Density-matrix bounds for OBCHO as the B–O1 bond stretches, (8e, 8o)

The model geometry is planar Cs, with these bond lengths in Å: B–O1 1.20; B–C 1.58; C–O2 1.20; C–H 1.11. Angles: O1–B–C 180°, O2–C–B 121°, H–C–B 118°. From there B–O1 is set to r = 1, 1.2, 1.4, 1.7, 2 and 2.4 Å, the pieces moving rigidly. At each point H is the Coulomb Hamiltonian of 8 electrons in the 8 natural orbitals of a ¹A′ CASSCF/cc-pVDZ solution, with 10 inner orbitals (10 a′) kept full. This finite model is defined by its integrals in double precision, and its lower bounds say nothing about the continuum.

Orbitals at 1.2 Å (Cs labels; main atomic weights):
1 (a′): σ(B–O1); O1 2p 70%, B 2p 14%
2 (a′): in-plane π(B–O1); O1 2p 75%, B 2p 24%
3 (a″): π(B–O1); O1 2p 73%, B 2p 25%
4 (a″): π(C–O2); O2 2p 60%, C 2p 38%
5 (a″): π*(C–O2); C 2p 51%, O2 2p 38%
6 (a′): in-plane π*(B–O1); B 2p 63%, O1 2p 21%, non-valence 15%
7 (a″): π*(B–O1, B–C); B 2p 57%, O1 2p 18%, non-valence 16%
8 (a′): σ*(B–O1); B 2s 36%, B 2p 15%, O1 2s 13%, non-valence 23%

E(r) is H's lowest singlet eigenvalue, in millihartree (mEh) from −212.892 hartree. The correlation energy will mean its depth below the restricted Hartree–Fock solution of H that is reached from Φ, the closed-shell determinant of these orbitals with most weight in that state. How do the lower bounds hold up along this path, and do MP2 or coupled cluster fall below them?

Energy bounds are rounded outwards (lower ones down, upper ones up), and MP2, CCSD and CCSD(T) energies towards E. The bounds' gaps, and the percentages that follow, come from the printed numbers.

⟨H⟩ is linear in the one- and two-electron density matrices (the moments), so its minimum under conditions that every state obeys is a lower bound, here certified in interval arithmetic. The minimizing moments are called the optimum. With annihilators a, occupations n = a†a and their total N, ⟨B†B⟩ ≥ 0 for any linear combination B of monomials aa (D), a†a† (Q) or a†a (G). For aaa (T1) or a†aa (T2), the three-electron terms cancel in ⟨B†B + BB†⟩ ≥ 0. The moments are spin-invariant, and obey the sum rules ⟨X(N − 8)⟩ = ⟨XS_z⟩ = 0 for X = 1 or a†a.

Full CI gives the trial state Ψ (¹A′), which is numerically exact, so the gaps below are the lower bounds' own slack.
r | natural occupations | weight of Φ | correlation energy | E ≤
1 Å | 1.99 1.97 1.97 1.91 0.09 0.03 0.03 0.01 | 0.92 | 133 | −38.146
1.2 Å | 1.98 1.96 1.96 1.91 0.09 0.04 0.04 0.02 | 0.91 | 156 | −156.669
1.4 Å | 1.96 1.95 1.94 1.91 0.10 0.05 0.05 0.04 | 0.89 | 179 | −118.311
1.7 Å | 1.93 1.92 1.92 1.90 0.11 0.08 0.07 0.06 | 0.85 | 209 | 0.84
2 Å | 1.91 1.90 1.86 1.85 0.16 0.15 0.10 0.07 | 0.79 | 212 | 107.14
2.4 Å | 1.92 1.91 1.62 1.53 0.48 0.39 0.09 0.07 | 0.56 | 169 | 191.29

Lower bounds, with each gap as a share of the correlation energy:
r | DQ | DQG | DQG+T1 | DQG+T1+T2
1 Å | −575 (404%) | −40.91 (2.1%) | −39.854 (1.3%) | −38.427 (0.21%)
1.2 Å | −918 (488%) | −160.79 (2.6%) | −159.40 (1.8%) | −157.196 (0.34%)
1.4 Å | −1086 (541%) | −124.44 (3.4%) | −122.53 (2.4%) | −119.241 (0.52%)
1.7 Å | −1241 (594%) | −9.97 (5.2%) | −6.90 (3.7%) | −1.22 (0.99%)
2 Å | −1440 (730%) | 89.35 (8.4%) | 94.33 (6.0%) | 103.15 (1.9%)
2.4 Å | −1610 (1066%) | 170.1 (13%) | 177.48 (8.2%) | 186.50 (2.8%)
mean seconds | 0.2 | 0.3 | 0.7 | 5.4

Next is the DQG optimum, uncertified. An eigenvalue is the least value of a condition's mean square over B with coefficients of norm 1 (– if above −10⁻⁵). At 2.4 Å another singlet is so close that the optimum may resemble a mixture of states.
r | DQG gap | largest difference from Ψ's occupations | T1 eigenvalue | T2 eigenvalue | gap closed by T1
1 Å | 2.764 | 0.0022 | −0.0021 | −0.0044 | 38%
1.2 Å | 4.121 | 0.0041 | −0.0031 | −0.0057 | 34%
1.4 Å | 6.129 | 0.0072 | −0.0050 | −0.0075 | 31%
1.7 Å | 10.81 | 0.018 | −0.010 | −0.013 | 28%
2 Å | 17.79 | 0.038 | −0.017 | −0.022 | 28%
2.4 Å | 21.19 | 0.043 | −0.035 | −0.055 | 35%

At 1.2 Å, Ψ has the leading weights |22220000⟩ 0.908, |22202000⟩ 0.040, |21120110⟩ 0.011 (digits are occupations of that point's natural orbitals, in order). The DQG optimum violates T1, for example on orbitals 4 [π(C–O2)], 5 [π*(C–O2)] and 7 [π*(B–O1, B–C)]. For B = a₇↑a₅↑a₄↑ (braces are anticommutators), {B†, B} = n₄↑n₅↑n₇↑ + (1−n₄↑)(1−n₅↑)(1−n₇↑) = 1 − n₄↑ − n₅↑ − n₇↑ + n₄↑n₅↑ + n₄↑n₇↑ + n₅↑n₇↑ has the rounded mean 0.0000 in Ψ, but −0.0013 in that optimum. Alone, this inequality gives E ≥ −160.68, closing 2.7% of the gap.

That optimum also violates T2, for example on orbitals 2 [in-plane π(B–O1)], 5 [π*(C–O2)] and 6 [in-plane π*(B–O1)]. For B = a†₅↓a₆↑a₂↑, {B†, B} = n₂↑(1−n₅↓)n₆↑ + (1−n₂↑)n₅↓(1−n₆↑) = n₅↓ − n₂↑n₅↓ + n₂↑n₆↑ − n₅↓n₆↑ has the mean 0.0009 in Ψ, but −0.0007 in that optimum. Alone, this inequality gains next to nothing.

At 2.4 Å, where the DQG gap is largest in mEh, Ψ has the leading weights |22220000⟩ 0.557, |22202000⟩ 0.10, |22111100⟩ 0.095. The DQG optimum violates T1, for example on orbitals 3 [σ(B–O1)], 4 [π(B–O1)], 5 [π*(B–O1)] and 6 [σ*(B–O1)]. Take B₁ = a₅↓a₄↑a₃↑ and B₂ = a₆↓a₆↑a₃↑.
rounded mean of | Ψ | DQG
{B₁†, B₁} = n₃↑n₄↑n₅↓ + (1−n₃↑)(1−n₄↑)(1−n₅↓) = 1 − n₃↑ − n₄↑ − n₅↓ + n₃↑n₄↑ + n₃↑n₅↓ + n₄↑n₅↓ | 0.035 | 0.023
{B₂†, B₂} = n₃↑n₆↑n₆↓ + (1−n₃↑)(1−n₆↑)(1−n₆↓) | 0.006 | −0.004
{B₁†, B₂} = [n₃↑ + (1−n₃↑)]a†₄↑a†₅↓a₆↓a₆↑ = a†₄↑a†₅↓a₆↓a₆↑ | −0.006 | 0.023
The last column's −0.004 for B₂ is already impossible, and the cross term makes it worse. For B = B₁ − B₂, ⟨B†B + BB†⟩ = 0.023 − 0.004 − 2×0.023 = −0.027, against 0.053 in Ψ. Alone, this 2×2 block gives E ≥ 170.3, closing 0.9% of the gap.

That optimum also violates T2, for example on orbitals 2 [O1 2p], 7 [B 2p] and 8 [π*(B–C, C–O2)]. For B = a†₈↑a₇↑a₂↑, {B†, B} = n₂↑n₇↑(1−n₈↑) + (1−n₂↑)(1−n₇↑)n₈↑ = n₈↑ + n₂↑n₇↑ − n₂↑n₈↑ − n₇↑n₈↑ has the mean 0.005 in Ψ, but −0.006 in that optimum. Alone, this inequality gains next to nothing.

MP2, CCSD (iterated from the CISD amplitudes) and CCSD(T) are floating-point values for the same H, on the restricted Hartree–Fock solution that Φ relaxes to. A value below a lower bound is marked with the first rung that shows it. A ? means that the printed bounds do not decide. Unmarked values lie above E.
r | HOMO–LUMO gap (hartree) | MP2 | CCSD | CCSD(T)
1 Å | 0.74 | −17.1 | −37.49 | −37.68
1.2 Å | 0.69 | −139.0 | −155.19 | −155.73
1.4 Å | 0.62 | −106.6 | −115.2 | −116.73
1.7 Å | 0.53 | 9.5 | 9.1 | 2.9
2 Å | 0.47 | 185.9 | 120.4 | 104.9 ?
2.4 Å | 0.40 | 319.5 | 196.2 | 181.3 < DQG+T1+T2
CCSD(T) is below this H's exact energy at 2.4 Å, by at least 186.50 − 181.3 = 5.2 mEh (3.1% of the correlation energy).

One point's lower bound and another's upper bound enclose E(2.4 Å) − E(1.2 Å), which the trial energies put at 347.959.
conditions | at least | at most | width over that
DQG | 170.1 − (−156.669) = 326.769 | 191.29 − (−160.79) = 352.08 | 7.3%
DQG+T1 | 177.48 − (−156.669) = 334.149 | 191.29 − (−159.40) = 350.69 | 4.8%
DQG+T1+T2 | 186.50 − (−156.669) = 343.169 | 191.29 − (−157.196) = 348.486 | 1.5%
DQG proves that 1.2 Å is the lowest of these points in this orbital space, whereas DQ cannot rule out 1 Å, 1.4 Å, 1.7 Å, 2 Å or 2.4 Å.